Dicke model of 50 qubits with a diamagnetic term and a direct dipole coupling

N = 50 qubits with Pauli matrices X, Y, Z couple to an untruncated mode through q = a + a† and y = ΣXᵢ/√N. In units of a's quantum,
H = a†a + 2ΣZᵢ + 0.1q² + qy + 0.25y².
Enclose the ground energy E over all spin sectors, and ⟨q²⟩.

Bounds and percentage ranges are rounded outwards (lower ends down, upper ends up), and product states' energies are rounded up. Gaps and percentage errors come from the printed numbers.

With |A|² = A†A, a†a = |a − a†|²/4 + q²/4 − 1/2, so the commuting coordinates x = (q, y) have the potential xᵀKx/4, with K = [1.4, 2; 2, 1]. The qubits' splitting is Δ = 4. If their total spin were an oscillator (Holstein–Primakoff), the squared frequencies would be the eigenvalues of diag(1, 4)(K + diag(0, 4)), so z² − 21.4z + 12 = 0 and z ≈ 0.576, 20.8. The unrounded roots estimate E as (Σ√z − 5)/2 − 100 ≈ −99.838788. A product state with ⟨X⟩ = 0, and each mode in its best Gaussian state, gives E ≤ −99.65839. Ritz's method on 3321 permutation-symmetric states about it gives E ≤ −99.83885, a gain of C ≈ 0.180.

From below, subtract |A|²/4 for one operator A on each mode and each qubit, as if the ground state were a Gaussian in x.
For a: A = (a − a†) + 0.91q + 0.38y. Its commutator leaves (0.91 − 1)/2 = −0.045.
For a qubit: A = −icY + 2(X − y/√50) + (0.75q + 2.2y)/√50. Its own X has the weight 2 + (2.2 − 2)/50 = 2.004, so c = 4/2.004 ≈ 1.996008 makes the commutator supply 2Z. In the sum over the group, Σ(X − y/√N)² = N − y² and its cross terms cancel, so the group costs 50(c² + 2²)/4 ≤ 99.8006.
Let W's rows be the linear forms in x that end each A. What is left of K is
K + diag(0, 2²) − WᵀW = [0.0094, 0.0042; 0.0042, 0.0156].
That is positive semidefinite, with the nonzero pivots 0.0094, 0.014, so E ≥ −0.045 − 99.8006 = −99.8456.

With more digits, and with parts of W left out:
restriction | lower bound | gap/C | time
no x in the mode's A (adiabatic) | −100.264 | 2.4 | 10 ms
W diagonal | −100.952 | 6.2 | 10 ms
no q in the qubits' A | −100.443 | 3.4 | 10 ms
no y in the mode's A | −99.878 | 0.22 | 10 ms
no restriction | −99.83911 | 0.0014 | 10 ms
The oscillator estimate is too high by 0.034% to 0.18% of C.

Re-optimized squares give H + 0.01q² ≥ −99.82657 and H − 0.01q² ≥ −99.85207. Subtracting E ≤ −99.83885 and dividing shows 1.228 ≤ ⟨q²⟩ ≤ 1.322 in the ground state, where a's vacuum has 1.

With one thing changed, and C taken afresh in each row:
change | product state's ⟨X⟩ | its energy | oscillator estimate | E | gap/C
mode–qubit couplings × 0.25 | 0 | −99.6583920 | −99.6807667 | [−99.6805754, −99.6805698] | 2.5e-4
× 0.5 | 0 | −99.658392 | −99.707243 | [−99.707139, −99.707123] | 3.3e-4
× 0.75 | 0 | −99.658392 | −99.756016 | [−99.756070, −99.756014] | 5.7e-4
× 1.5 | 0.679 | −104.472 | unstable | [−104.962, −104.655] | 1.7
× 2 | 0.924 | −149.406 | unstable | [−149.806, −149.451] | 7.9
each N × 4 | 0 | −399.658392 | −399.838788 | [−399.838871, −399.838803] | 3.8e-4
each N × 20 | 0 | −1999.658392 | −1999.838788 | [−1999.838834, −1999.838790] | 2.4e-4